Ground-state energy in 7 dimensions of matter with the exponential repulsion exp(−6r)

Identical classical particles lie in 7 dimensions at mean density 1, with the pair energy v(r) = exp(−6r). Bound e₀, the infimum of the energy per particle e over all periodic configurations, with any cell and any number of particles in it.

Bounds are rounded outwards (lower ones down, upper ones up). Gaps come from the printed bounds, and shares of the slack are rounded so that they add up.

The potential is a mixture of Gaussians, v = ∫ exp(−τr²) dμ with dμ = 3 exp(−9/τ) dτ/√(πτ³). Each is positive and has a positive transform, so it contributes at least the larger of 0 and [(π/τ)^(7/2) − 1]/2. So split v at τ = π into the narrow part s and the wide part w, with ŵ(k) = ∫₀^π (π/τ)^(7/2) exp(−π²k²/τ) dμ. Poisson summation gives
e = b + ½ Σ n s(r) + ½ Σ m ŵ(k),
where n is the mean number of partners at distance r, m ≥ 0 is the Bragg intensity at |k| > 0 (1 for each reciprocal vector of a lattice), and transforms use exp(−2πik·x). Both sums are nonnegative, as in Onsager's argument, so e₀ ≥ b = [ŵ(0) − w(0)]/2 ≈ (0.0576311 − 0.0166815)/2, which rounds down to 0.0204748.

The lowest six of 8 crystals, with both sums taken over all shells and their tails bounded:
crystal | first two r (n) | ½ Σ n s | first two k (m) | ½ Σ m ŵ | e, at most
D₇⁺ | 1.323 (64), 1.414 (84) | 0.002333 | 1.323 (64), 1.414 (84) | 0.001910 | 0.024718
E₇ | 1.346 (126), 1.903 (756) | 0.002413 | 1.287 (56), 1.486 (126) | 0.002008 | 0.024896
E₇* | 1.287 (56), 1.486 (126) | 0.002472 | 1.346 (126), 1.903 (756) | 0.001972 | 0.024919
D₇ | 1.281 (84), 1.811 (574) | 0.0030955 | 1.104 (14), 1.461 (128) | 0.0027457 | 0.026317
D₇* | 1.104 (14), 1.461 (128) | 0.003552 | 1.281 (84), 1.811 (574) | 0.002485 | 0.026512
A₇ | 1.219 (56), 1.724 (420) | 0.003797 | 1.085 (16), 1.421 (56) | 0.003287 | 0.027559

The sums can't both be small. For any radial Schwartz function g, Σ n g(r) − Σ m ĝ(k) = ĝ(0) − g(0), so g ≤ s and ĝ ≥ −ŵ give Cohn and Kumar's bound e₀ ≥ b + [ĝ(0) − g(0)]/2. One shell, the same in r and k, satisfies this identity for every cubic in x = πr² times e⁻ˣ if 8x² − 66x + 99 = 0 and n = m = eˣ/((4/7)x − 1). The larger root is x = 6.279, so r = 1.4138 and n = 206.1. A cubic can thus gain at most (206.1/2)(1.890×10⁻⁵ + 1.571×10⁻⁵), which rounds up to 0.00357. With x = πr² and y = πk², the transform takes x, x², x³ times e⁻ˣ to 3.5 − y, 15.75 − 9y + y², 86.625 − 74.25y + 16.5y² − y³ times e⁻ʸ. So
g = (−0.002334 + 0.0005807x + 0.001027x² − 0.0001284x³) e⁻ˣ has
ĝ = (0.00475105 − 0.00029y − 0.0010916y² + 0.0001284y³) e⁻ʸ.
Interval arithmetic proves both inequalities for this pair, which gains 0.003542525: e₀ ≥ 0.02401.

Optimized polynomials, verified in the same way. Gaps are relative to the correlation energy, 0.01781, by which the upper bound undercuts the 0.04253 of uncorrelated particles. The shells (uncertified) are the first with a weight over 0.001 in the relaxed optimum, the cheapest n, m ≥ 0 that obey Poisson's formula to that degree. No configuration need have them.
degree | r (n) | k (m) | lower bound | gap | seconds
3 | 1.414 (206) | 1.414 (206) | 0.024040 | 3.8% | 0.1
7 | 1.374 (154), 2.037 (1574) | 1.374 (154), 2.037 (1574) | 0.024493 | 1.3% | 0.2
11 | 1.368 (147), 1.988 (1161) | 1.368 (147), 1.988 (1161) | 0.024561 | 0.88% | 0.2
19 | 1.366 (145), 1.972 (1041) | 1.366 (145), 1.972 (1041) | 0.024580 | 0.77% | 0.3
31 | 1.366 (145), 1.971 (1031) | 1.366 (145), 1.971 (1031) | 0.024581 | 0.77% | 0.4
So 0.024581 ≤ e₀ ≤ 0.024718.

On the D₇⁺ crystal, the slack n (s − g)/2 or m (ŵ + ĝ)/2 of the last g is shared as 27.7% at r = 1.323, 21.9% at r = 1.414, 1.5% at r = 1.936, 25.0% at k = 1.323, 20.2% at k = 1.414, 1.5% at k = 1.936 and 2.2% farther out.

With the g of degree 31, Σ n (s − g) is at most twice the gap of 0.000137 in any configuration at least as good as the best crystal here. For r ≤ 1.1, s − g ≥ 0.00019, so a particle averages at most 1.5 partners there, where an ideal gas has 9.2.